The lowest band of a two-dimensional electron in a reversing magnetic field

H = −∂²/∂x² + (−i∂/∂y − A(x))² + V(x) acts in the continuum plane. The field B = A′ is 1 for x < 0, −0.5 for 0 < x < 1.5 and 1 for x > 1.5, and A(0) = 0. V is −0.5 for 0 < x < 1.5, and otherwise 0. Enclose E, the bottom of the spectrum.

Bounds are rounded outwards (lower ones down, upper ones up), and the least values of G and the parabolas' minima are rounded down. Gaps come from the printed numbers.

Here A = x, −½x and x − 2.25 in turn. For ψ = e^(iky)f(x), the potential for f is (A − k)² + V, with lowest level E(k). The commutator of the two velocities gives H ≥ B + V ≥ −1. Keeping some kinetic energy, H ≥ −0.8775∂²/∂x² + 0.35B + V, a potential with steps 0.35, −0.675 and 0.35 whose spectrum starts above −0.023.

From above, take f = 6 + x − x² on −2 < x < 3, and 0 elsewhere.
x | ∫f² | ∫f′² | ∫Af² | ∫A²f²
−2 to 0 | 496/15 | 62/3 | −292/15 | 1808/105
0 to 1.5 | 4329/80 | 3/2 | −24921/1280 | 168561/17920
1.5 to 3 | 1359/80 | 39/2 | −3591/640 | 15471/4480
The best k is ⟨A⟩ ≈ −0.4277, with energy 0.4000 + 0.2888 − 0.1829 − 0.2597 (the last from V), so E ≤ 0.247.

At k = −0.4, for any continuous F, expanding ∫(f′ + Ff)² ≥ 0 bounds E(k) by the least of G = F′ − F² + (A + 0.4)² + V.
x | F | G | least
below −1 | −0.18 + 0.8x | 0.9276 + 1.088x + 0.36x² | 0.105
−1 to −0.75 | −0.3 + 0.68x | 0.75 + 1.208x + 0.5376x² | 0.079
−0.75 to −0.5 | −0.36 + 0.6x | 0.6304 + 1.232x + 0.64x² | 0.066
−0.5 to −0.25 | −0.42 + 0.48x | 0.4636 + 1.2032x + 0.7696x² | 0.054
−0.25 to 0 | −0.46 + 0.32x | 0.2684 + 1.0944x + 0.8976x² | 0.050
0 to 0.25 | −0.46 + 0.64x | 0.0884 + 0.1888x − 0.1596x² | 0.088
0.25 to 0.5 | −0.45 + 0.6x | 0.0575 + 0.14x − 0.11x² | 0.085
0.5 to 0.75 | −0.43 + 0.56x | 0.0351 + 0.0816x − 0.0636x² | 0.060
0.75 to 1 | −0.43 + 0.56x | 0.0351 + 0.0816x − 0.0636x² | 0.053
1 to 1.25 | −0.47 + 0.6x | 0.0391 + 0.164x − 0.11x² | 0.072
1.25 to 1.5 | −0.52 + 0.64x | 0.0296 + 0.2656x − 0.1596x² | 0.068
1.5 to 1.75 | −0.04 + 0.32x | 3.7409 − 3.6744x + 0.8976x² | 0.059
1.75 to 2 | −0.25 + 0.44x | 3.8 − 3.48x + 0.8064x² | 0.065
2 to 2.25 | −0.33 + 0.48x | 3.7936 − 3.3832x + 0.7696x² | 0.075
2.25 to 2.5 | −0.33 + 0.48x | 3.7936 − 3.3832x + 0.7696x² | 0.077
above 2.5 | −1.38 + 0.9x | 2.4181 − 1.216x + 0.19x² | 0.472
So E(−0.4) ≥ 0.050, against an uncertified estimate of 0.114.

Outside −3.25 ≤ k ≤ 2.5, |A − k| ≥ 2.5 for 0 ≤ x ≤ 1.5. Any zero of A − k then has 2.5 magnetic lengths of uniform field on each side. Cut out with Neumann ends, that oscillator starts above 0.98|B|, and the potential is higher everywhere else, so E(k) ≥ 0.98. In between, E(k) − k² is a minimum of functions linear in k, so it's concave and lies above its chords. Fine step potentials bound E(k) at each node:
k | E(k) ≥ | parabola below E back to the last node (rounded) | its minimum
−3.25 | 0.999 | – | –
−1.5 | 0.894 | k² + 4.6900k + 5.6790 | 0.179 at −2.35
−0.5 | 0.126 | k² + 1.2320k + 0.4920 | 0.112 at −0.62
−0.4 | 0.113 | k² + 0.7700k + 0.2610 | 0.113 at −0.4
0 | 0.233 | k² + 0.7000k + 0.2330 | 0.110 at −0.35
1.1 | 0.982 | k² − 0.4191k + 0.2330 | 0.189 at 0.21
2.5 | 0.999 | k² − 3.5879k + 3.7186 | 0.500 at 1.79
The weakest stretch, −0.4 to 0, gives E ≥ 0.110.

Finite elements at k = −0.375 give E ≤ 0.113203. Adding nodes where the bound is weakest, with each E(k) bounded to five places:
nodes | weakest k | lower | gap/max abs(B) | seconds
2 | −0.38 | −7.3 | 7.4 | 0.9
4 | 1.10 | −1.0 | 1.1 | 1
7 | −0.35 | 0.1112 | 0.0020 | 2
9 | −0.38 | 0.113159 | 4.4e-5 | 3
With 9 nodes, the parabolas stay above the unrounded upper bound outside [−0.4, −0.3], so any minimizing k lies there.

At k = −0.375, ⟨x⟩ ≈ 0.75, ⟨(A − k)²⟩ ≈ 0.110 and E″ ≈ 1.7, and the regions hold 0.2083, 0.5834 and 0.2083 of the state (uncertified). The band dips at least 0.886 below the bulk Landau level 1.